Intermediate Hamiltonians for a hollow Gaussian well in two dimensions

In the continuum in two dimensions, H = −∇² + V(r) (ħ = 1, mass ½), with V(r) = −200r²e^(−r²). Bound the lowest level E with m = 0 and with |m| = 1, by splitting off a solvable Coulomb Hamiltonian H₀ and projecting the rest on N functions. Errors, in brackets, are relative to the binding energy.

Bounds are rounded outwards (lower ones down, upper ones up), and the Sturmians' κ and Z in the safe direction. Errors come from the printed numbers.

Write H = H₀ + W with W > 0. By Cauchy–Schwarz, W ≥ Σ|i⟩(B⁻¹)ᵢⱼ⟨j| for any N functions, where Bᵢⱼ = ⟨i|1/W|j⟩. Bazley takes H₀'s lowest eigenstates, so the levels are bounded below by those of an N×N matrix, but capped at the first level of H₀ that is left out. Ritz's upper bound uses ⟨i|W|j⟩ in place of B⁻¹. Integrals and eigenvalues are enclosed in interval arithmetic, and errors are measured from the middle of a validated node count's interval. The tables give that matrix's lowest eigenvalue, the cap, and the resulting bounds.

For m = 0, −62.383 < E < −62.382, and the next level is between −41.08 and −41.07. The base potential −87/r leaves W = 87/r − 200r²e^(−r²). H₀'s levels begin −7569, −841 and −302.76, and its first two reduced radial functions are √r e^(−87r) and (1 − 58r)√r e^(−29r). In the first, ⟨1/W⟩ ≈ 0.0001321213, whose inverse 7568.80 replaces ⟨W⟩ ≈ 15138.0. For N = 2, with normalized functions, B ≈ [[0.0001321213, −0.00004292164], [−0.00004292164, 0.0009276804]] and B⁻¹ ≈ [[7684.30, 355.535], [355.535, 1094.41]].
N | matrix's lowest | cap | lower | Ritz | lower, next level
1 | −0.20 | −841 | −841 (1250%) | 7569 (12200%) | −841 (1950%)
2 | −177.8 | −302.76 | −303 (386%) | 193 (409%) | −303 (638%)
3 | −177.9 | −7569/49 | −178 (185%) | 27.8 (145%) | −155 (277%)
4 | −177.9 | −841/9 | −178 (185%) | −12.2 (80%) | −93.5 (128%)
6 | −177.9 | −7569/169 | −178 (185%) | −61.96 (0.68%) | −63.3 (54%)
The cap sets the lower bound on E at N = 1 and 2.

Bound Coulomb states are not complete, but the Sturmians Sₙ, which are √r e^(−κr) times Laguerre polynomials orthonormal in the weight 1/r, are. With a base −Z/r, they make H₀ + κ² diagonal, with entries 2κ(n + 0.5) − Z for n = 0, 1, …. Projecting W on Sₙ/r then proves E ≥ −κ² if that diagonal plus B⁻¹ is positive, and no omitted entry is negative. Any Z ≥ 82 keeps W positive, and Z is taken about as large as the omitted entries allow. The Ritz column uses its own κ, at which −κ² is its result. For N = 1, κ = 29 and Z = 87 give the entries −58 and 0, and B⁻¹ ≈ 86.9939 lifts the first to 29. For N = 2, κ = 17.4 and Z = 87 give the entries −69.6, −34.8 and 0. Then B ≈ [[0.01149798, −0.00001111825], [−0.00001111825, 0.01154225]], and the sum [[17.3719, 0.0837770], [0.0837770, 51.8383]] has determinant 900.
N | κ | Z | lower | Sturmian Ritz | time
1 | 29 | 87 | −841 (1250%) | −9.9 (84%) | 80 ms
2 | 17.4 | 87 | −303 (386%) | −22.3 (64%) | 0.2 s
3 | 12.43 | 87 | −154.6 (148%) | −35.5 (43%) | 0.4 s
4 | 9.67 | 87 | −93.6 (50%) | −47.3 (24%) | 0.7 s
6 | 7.92 | 102 | −62.73 (0.56%) | −61.2 (1.9%) | 1.1 s
From below, three Sturmians beat the best result with six bound states.

For |m| = 1, −61.2618 < E < −61.2617, and the next level is between −39.61 and −39.60. With the base −87/r, H₀'s levels begin −841, −302.76 and −7569/49, and its first two reduced radial functions are r^(3/2) e^(−29r) and (1 − 58r/5)r^(3/2) e^(−87r/5). In the first, ⟨1/W⟩ ≈ 0.000794643, whose inverse 1258.43 replaces ⟨W⟩ ≈ 1680.83. For N = 2, with normalized functions, B ≈ [[0.000794643, −0.000297627], [−0.000297627, 0.00247558]] and B⁻¹ ≈ [[1317.76, 158.428], [158.428, 422.993]].
N | matrix's lowest | cap | lower | Ritz | lower, next level
1 | 417.4 | −302.76 | −303 (395%) | 840 (1470%) | −303 (665%)
2 | 60.0 | −7569/49 | −154.5 (152%) | 85 (239%) | −155 (291%)
3 | −14.74 | −841/9 | −93.5 (53%) | 0.5 (101%) | −93.5 (136%)
4 | −61.890 | −7569/121 | −62.6 (2.2%) | −42.5 (31%) | −62.6 (58%)
6 | −62.121 | −33.64 | −62.13 (1.4%) | −60.73 (0.87%) | −42.1 (6.3%)
The cap sets the lower bound on E at N = 1, 2, 3 and 4.

The deeper base −110/r, tuned for N = 6, has the levels −12100/9, −484 and −12100/49. In its lowest state, ⟨1/W⟩ ≈ 0.000496343, whose inverse 2014.74 replaces ⟨W⟩ ≈ 2688.15. For N = 2, with normalized functions, B ≈ [[0.0004963430, −0.0001840778], [−0.0001840778, 0.001511236]] and B⁻¹ ≈ [[2110.06, 257.018], [257.018, 693.016]].
N | matrix's lowest | cap | lower | Ritz | lower, next level
1 | 670.3 | −484 | −484 (690%) | 1344 (2290%) | −484 (1120%)
2 | 108.5 | −12100/49 | −247 (303%) | 143 (333%) | −247 (524%)
3 | 13.06 | −12100/81 | −149.4 (144%) | 25.2 (141%) | −150 (279%)
4 | −34.67 | −100 | −100.0 (63%) | −22.5 (63%) | −100.0 (152%)
6 | −61.416 | −484/9 | −61.42 (0.26%) | −60.84 (0.69%) | −53.8 (36%)
The cap sets the lower bound on E at N = 1, 2, 3 and 4.

With Sturmians, the entries are 2κ(n + 1.5) − Z. For N = 1, κ = 17.4 and Z = 87 give the entries −34.8 and 0, and B⁻¹ ≈ 86.7210 lifts the first to 52. For N = 2, κ = 12.43 and Z = 87 give the entries −49.71, −24.85 and 0.01. Then B ≈ [[0.01159525, −0.0001748633], [−0.0001748633, 0.01200295]], and the sum [[36.5512, 1.25668], [1.25668, 58.4812]] has determinant 2100.
N | κ | Z | lower | Sturmian Ritz | time
1 | 17.4 | 87 | −303 (395%) | −17.3 (72%) | 60 ms
2 | 12.43 | 87 | −154.6 (152%) | −32.2 (47%) | 0.2 s
3 | 9.67 | 87 | −93.6 (53%) | −45.1 (26%) | 0.5 s
4 | 7.92 | 87.1 | −62.8 (2.5%) | −54.7 (11%) | 0.6 s
6 | 7.8333 | 117 | −61.361 (0.16%) | −60.74 (0.85%) | 0.8 s
From below, six Sturmians beat the best result with six bound states.